A Peierls distortion of the extended Hubbard model of poly(1,3-cyclobutadienylene)

An infinite chain of C4H2 units is modelled by one π orbital on each of the sites A, B, C, D (carbon). Each cell's bonds, with the far end's cell offset in brackets, are of two types:
  α: A–B, A–D, B–C, C–D, with t = 2.4
  β: C–A(1), with t = 2.2
Coordination numbers are 3 for A and C, and 2 for B and D.

  H = Σ_bonds [−t T_ij + V q_i q_j] + Σ_sites (U/2) q_i²,

with T_ij = Σ_σ (c†_iσ c_jσ + h.c.) and q_i = n_i − 1. Here V = 2 and U = 6. Energies are in eV. There is n = 1 electron per site, and e is the ground-state energy per site. A static distortion multiplies t by 1 + u on A–B and C–D, and by 1 − u on A–D and B–C, at an elastic cost Ku² per site, with |u| ≤ 1. For which K does the minimum of Φ = e(u) + Ku² provably lie at u ≠ 0, and where?

Bounds on e, Φ and |u| are rounded outwards (lower ones down, upper ones up), and the limits on K down. Gaps come from the printed numbers.

Lower bounds come from Anderson's argument. In a symmetry-averaged state equivalent terms have equal means, so one cell of H has the same mean as any cluster operator h with the same total coefficient for each type of term. That mean is at least the lowest level of h over all particle numbers. The equivalent sites are A ~ C and B ~ D. At u ≠ 0 only the symmetries that keep the distortion count, so some types split. The coefficients are optimized on the sites B0 C0 D0 A1, and then on A0 B0 C0 D0 A1 B1 C1 D1, there with T_ij and S_i·S_j allowed on further pairs (S_i the spin at i), in 9 s a point. Sites are named by position, so B1 is site B of cell 1. Upper bounds are from matrix-product states of bond dimension up to 56. The gap between the two is given relative to the energy 2.0573 that the undistorted trial state gains over uncorrelated sites, filled at random so as to minimize just the on-site terms. These have energy 0.

At u = 0, with sites numbered from 1 as listed, the coefficients on four sites round to
  h = −9.6(T_12 + T_23)/2 − 2.2 T_24 + 6 q_2² + 6(q_1² + q_3²)/2 + 8(q_1 q_2 + q_2 q_3)/2 + 2 q_2 q_4.
With 0, 1, 2, … electrons the lowest levels are about 22.00, 2.14, −10.07, −11.395, −11.394, −11.395, −10.07, 2.14, 22.00. The proved minimum gives e ≥ −11.3954/4 ≥ −2.8489. A separate certificate, not shown, has less rounded coefficients, and its own minimum over all particle numbers gives −2.8487.

At u = 0.5, the coefficients on four sites round to
  h = −7.2 T_23 − 2.4 T_12 − 2.2 T_24 + 5.93 q_2² + 0.07 q_4² + 0.44 q_1² + 5.56 q_3² + 4 q_2 q_3 + 4 q_1 q_2 + 2 q_2 q_4.
The levels are about 22.00, 0.95, −12.456, −12.458, −12.460, −12.458, −12.456, 0.95, 22.00. The proved minimum gives e ≥ −12.4605/4 ≥ −3.1152. A separate certificate with less rounded coefficients gives −3.1148.

The table's other lower bounds, including all those on 8 sites, come from separate certificates that are not shown. Unless stated otherwise, what follows uses the better lower bound in each row.
u | lower bound, 4 sites | lower bound, 8 sites | upper bound | gap
0 | −2.8487 | −2.1863 | −2.0573 | 6.3%
0.1 | −2.8545 | −2.2163 | – | –
0.2 | −2.8739 | −2.3278 | −2.2851 | 2.1%
0.3 | −2.9170 | −2.5053 | −2.4850 | 0.99%
0.4 | −2.9964 | −2.7080 | −2.6968 | 0.54%
0.5 | −3.1148 | −2.9211 | −2.9147 | 0.31%
0.6 | −3.2691 | −3.1401 | −3.1365 | 0.17%
0.8 | −3.6391 | −3.5886 | −3.5874 | 0.058%
1 | −4.0720 | −4.0454 | – | –

The lattice distorts if some trial state has Φ below the lower bound at u = 0:
  u = 0.2: (−2.1863 + 2.2851)/0.2² proves it for K < 2.470
  u = 0.3: (−2.1863 + 2.4850)/0.3² proves it for K < 3.318
  u = 0.4: (−2.1863 + 2.6968)/0.4² proves it for K < 3.190
  u = 0.5: (−2.1863 + 2.9147)/0.5² proves it for K < 2.913
  u = 0.6: (−2.1863 + 3.1365)/0.6² proves it for K < 2.639
  u = 0.8: (−2.1863 + 3.5874)/0.8² proves it for K < 2.189
So u ≠ 0 for every K < 3.318. The bound from four sites would reach K < 1.154. If the trial energy at u = 0 were exact, the limit would be 5.695.

A symmetry reverses u, and e is concave in u since H is linear in it. So between grid points e lies above the chords of the lower bounds. At K = 2.7 the best trial state has Φ ≤ −2.6968 + 2.7 × 0.4² ≤ −2.2648.
range of u | slope of the chord | Φ is at least | verdict
0 to 0.1 | −0.3 | −2.1947 | excluded
0.1 to 0.2 | −1.115 | −2.2198 | excluded
0.2 to 0.3 | −1.775 | −2.2623 | excluded
0.3 to 0.4 | −2.027 | −2.2777 | possible
0.4 to 0.5 | −2.131 | −2.2760 | possible
0.5 to 0.6 | −2.19 | −2.2461 | excluded
0.6 to 0.8 | −2.2425 | −2.1681 | excluded
0.8 to 1 | −2.284 | −1.8606 | excluded
Solving for the crossings, and rounding outwards, leaves 0.3 ≤ |u| ≤ 0.46.

At K = 1.8, u = 0.6 gives Φ ≤ −2.4885, which leaves 0.56 ≤ |u| ≤ 0.68. At K = 5, u = 0.2 gives Φ ≤ −2.0851, which leaves |u| ≤ 0.28. At K = 20, u = 0 gives Φ ≤ −2.0573, which leaves |u| ≤ 0.09.